Choosing moments to bound the energy of a 12-site piece of the triangular lattice in the Hubbard model

The sites, with one orbital each, lie on a triangular grid:

   1   2
 3   4   5   6
   7   8   9  10
        11  12

The 23 nearest-neighbour bonds are 1–2, 3–4–5–6, 7–8–9–10, 11–12, 1–3, 1–4, 2–4, 2–5, 3–7, 4–7, 4–8, 5–8, 5–9, 6–9, 6–10, 8–11, 9–11, 9–12 and 10–12. The Hamiltonian is H = −t Σ hᵢⱼ + U Σ nᵢ↑nᵢ↓, where hᵢⱼ = Σσ (c†ᵢσ cⱼσ + h.c.) hops along a bond. Here t = 1 and U = 2, so energies are in units of t.

E₀ is the lowest energy of this finite lattice model with 10 electrons. Which of 10 families of constraints raise a lower bound on it most cheaply?

Bounds are rounded outwards (lower ones down, upper ones up), and in the table of candidates, shares between 1.5% and 2% are rounded down. Unless stated otherwise, gaps and percentages come from the printed numbers.

The one-electron levels are −4.193, −2.935, −1.303, −1, −0.618, 0.463, 1, 1.193, 1.473, 1.618, 2 and 2.303, so 10 free electrons close a shell below a gap of 1.081, at a total of −20.10. With the interaction, the best determinant found gives E₀ ≤ −15.881, and a Lanczos vector of spin 0 over 627,264 determinants gives E₀ ≤ −16.445. Their difference, 0.564, serves as the correlation energy.

A ground state makes the matrix ⟨A†B⟩ positive semidefinite for A, B in any list of operators, and has ⟨A†(Σnᵢ − 10)⟩ = 0, so the least ⟨H⟩ under these conditions is a lower bound. The first list has 1, cᵢσ, nᵢ, nᵢ↑nᵢ↓, cᵢ↑cᵢ↓, the spins Sᵢ and their adjoints. Averaging over spin rotations and the four permutations of the sites that preserve H leaves 147 unknown moments, and the bound is −20.098, which up to rounding is no better than dropping the interaction. No state has the optimal moments found. They make site 2 empty, single and double with probabilities p₀ = 0.085, p₁ = 0.915 and p₂ = 0.000, for which Cauchy–Schwarz limits √(⟨h₁₂⟩² + ⟨h₂₄⟩² + ⟨h₂₅⟩²) to √(8p₁)(√p₀ + √p₂) = 0.79, yet they have √(1.240² + 0.763² + 0.926²) = 1.73.

At site 1 the equations of motion are
  [c₁↑, H] = −c₂↑ − c₃↑ − c₄↑ + 2n₁↓c₁↑,
  [n₁↓c₁↑, H] = 2n₁↓c₁↑ − (n₁↓c₂↑ − S⁻₁c₂↓ + c†₂↓c₁↑c₁↓) − (n₁↓c₃↑ − S⁻₁c₃↓ + c†₃↓c₁↑c₁↓) − (n₁↓c₄↑ − S⁻₁c₄↓ + c†₄↓c₁↑c₁↓).
They suggest some of these 10 candidates, each taken together with adjoints, spin-rotated images and i ↔ j:
- Hubbard operators: nᵢ↓cᵢ↑ on the 12 sites
- bond hops: c†ᵢσ cⱼσ′ on the 23 bonds
- bond pairs: cᵢσ cⱼσ′ on the 23 bonds
- spin-dressed electrons: Sᶻᵢcⱼ↑ + S⁻ᵢcⱼ↓ on the 23 bonds
- charge-dressed electrons: nᵢcⱼ↑ on the 23 bonds
- assisted hops: Σσ (nᵢ,−σ − ½)c†ᵢσ cⱼσ on the 23 bonds
- spin-dressed Hubbard operators: Sᶻᵢ(nⱼ↓ − ½)cⱼ↑ + S⁻ᵢ(nⱼ↑ − ½)cⱼ↓ on the 23 bonds
- distant charge dressings: nᵢcₖ↑ on the 25 pairs i, k two bonds apart
- distant pairs: cᵢσ cₖσ′ on the 25 pairs i, k two bonds apart
- three-site density matrices: ρ ⪰ 0 on the 50 connected triples

Each round tries every candidate left. The table gives the share of the remaining gap that it closes, and in brackets the moments that it adds. Of those that close at least 2% and a third of the round's largest share, the best per added moment is kept. A row ends when its family is kept, and too large means over 3500 moments. Nothing tried in round 6 reaches 2%, so we stop there. Figures for sets whose bounds aren't printed use unrounded values.

candidate | round 1 | round 2 | round 3 | round 4 | round 5 | round 6
Hubbard operators | 88% (55)
bond hops | 68% (429) | 0% (417) | 6% (367) | 9% (367) | 1% (287) | 1% (287)
bond pairs | 18% (215) | 0% (203) | 0% (182) | 0% (182) | 1% (132) | 0.5% (132)
spin-dressed electrons | 0% (387) | 50% (465)
charge-dressed electrons | 35% (375) | 15% (453) | 19% (797) | 17% (1184) | 13% (1006)
assisted hops | 26% (814) | 0% (787) | 0.4% (769) | 1.6% (732) | 1% (498) | too large
spin-dressed Hubbard operators | 0% (425) | 15% (465) | 22% (785)
distant charge dressings | 1% (429) | 15% (521) | 12% (980) | 16% (1373) | 15% (1278) | too large
distant pairs | 1.7% (247) | 0% (234) | 1.8% (234) | 1.8% (234) | 0% (223) | 0% (223)
three-site density matrices | 54% (930) | 8% (890) | 12% (733) | 18% (614)

round | added | moments | largest block | seconds for the kept set | E₀ ≥ | gap/correlation energy
1 | Hubbard operators | 202 | 8 | 0.09 | −16.868 | 75%
2 | spin-dressed electrons | 667 | 20 | 0.6 | −16.655 | 37%
3 | spin-dressed Hubbard operators | 1452 | 32 | 2.6 | −16.609 | 29%
4 | three-site density matrices | 2066 | 32 | 8.6 | −16.580 | 24%
5 | charge-dressed electrons | 3072 | 44 | 22 | −16.563 | 21%

The spin-dressed electrons work together with the Hubbard operators: they raise the bound by under 0.001 in round 1, but by 0.213 in round 2. Once the Hubbard operators are in, the gain from bond hops falls from 2.500 to under 0.001. Leaving one family out of the final set multiplies its gap by 5.6 (Hubbard operators), 2.1 (spin-dressed electrons), 1.30 (spin-dressed Hubbard operators), 1.16 (three-site density matrices) and 1.14 (charge-dressed electrons).

Here are some uncertified moments of the optima found, beside the symmetry-averaged trial state's. Spin correlations are left out where the energy needn't fix them yet.

moment | round 1 | round 2 | round 5 | trial state
⟨n₁⟩ | 0.844 | 0.844 | 0.843 | 0.839
⟨n₂⟩ | 0.885 | 0.890 | 0.891 | 0.895
⟨n₄⟩ | 0.681 | 0.665 | 0.663 | 0.661
⟨n₅⟩ | 0.861 | 0.866 | 0.871 | 0.871
⟨n₁↑n₁↓⟩ | 0.095 | 0.110 | 0.116 | 0.124
⟨n₂↑n₂↓⟩ | 0.106 | 0.125 | 0.132 | 0.143
⟨n₄↑n₄↓⟩ | 0.078 | 0.086 | 0.087 | 0.088
⟨n₅↑n₅↓⟩ | 0.121 | 0.136 | 0.143 | 0.151
⟨h₁₂⟩ | 1.094 | 1.130 | 1.144 | 1.181
⟨h₁₃⟩ | 0.890 | 0.851 | 0.839 | 0.816
⟨h₁₄⟩ | 0.795 | 0.820 | 0.824 | 0.832
⟨h₂₄⟩ | 0.784 | 0.770 | 0.763 | 0.755
⟨h₂₅⟩ | 0.879 | 0.883 | 0.891 | 0.876
⟨S₁·S₂⟩ | – | −0.207 | −0.201 | −0.198
⟨S₁·S₃⟩ | – | −0.117 | −0.106 | −0.088
⟨S₁·S₄⟩ | – | −0.080 | −0.076 | −0.077
⟨S₂·S₄⟩ | – | −0.071 | −0.065 | −0.060

The mean occupations per one-electron orbital, each rounded on its own, are:

level | round 1 | round 2 | round 5 | trial state
−4.193 | 1.993 | 1.985 | 1.987 | 1.984
−2.935 | 1.986 | 1.975 | 1.978 | 1.976
−1.303 | 1.926 | 1.942 | 1.956 | 1.950
−1.000 | 1.884 | 1.921 | 1.926 | 1.949
−0.618 | 1.735 | 1.840 | 1.848 | 1.920
0.463 | 0.266 | 0.185 | 0.138 | 0.065
1.000 | 0.082 | 0.059 | 0.065 | 0.039
1.193 | 0.060 | 0.041 | 0.043 | 0.043
1.473 | 0.044 | 0.015 | 0.018 | 0.019
1.618 | 0.021 | 0.019 | 0.022 | 0.026
2.000 | 0.002 | 0.008 | 0.010 | 0.011
2.303 | 0.001 | 0.010 | 0.010 | 0.018

With the multipliers checked in interval arithmetic, the families kept give −16.563 ≤ E₀ ≤ −16.445. For other values of U, here is the bracket with the first list and Hubbard operators, and the share of it that one more family closes.

U | −8 | −2 | 1 | 4 | 8 | 16
E₀ ≤ | −46.532 | −24.924 | −18.129 | −13.863 | −10.991 | −8.839
E₀ ≥ | −48.332 | −25.364 | −18.253 | −14.973 | −12.856 | −10.920
bond hops | 0% | 0% | 0% | <0.1% | 1% | 1%
bond pairs | 0% | 0% | 0% | 0% | 0% | 0%
spin-dressed electrons | 10% | 22% | 47% | 51% | 50% | 49%
charge-dressed electrons | 30% | 22% | 17% | 13% | 12% | 12%
assisted hops | 0% | 0% | 0% | 0% | 0.2% | 2%
spin-dressed Hubbard operators | 8% | 15% | 16% | 15% | 17% | 23%
distant charge dressings | 7% | 15% | 17% | 12% | 12% | 14%
distant pairs | 0% | 0% | 0% | 0% | 0% | 0%
three-site density matrices | 9% | 7% | 6% | 11% | 17% | 24%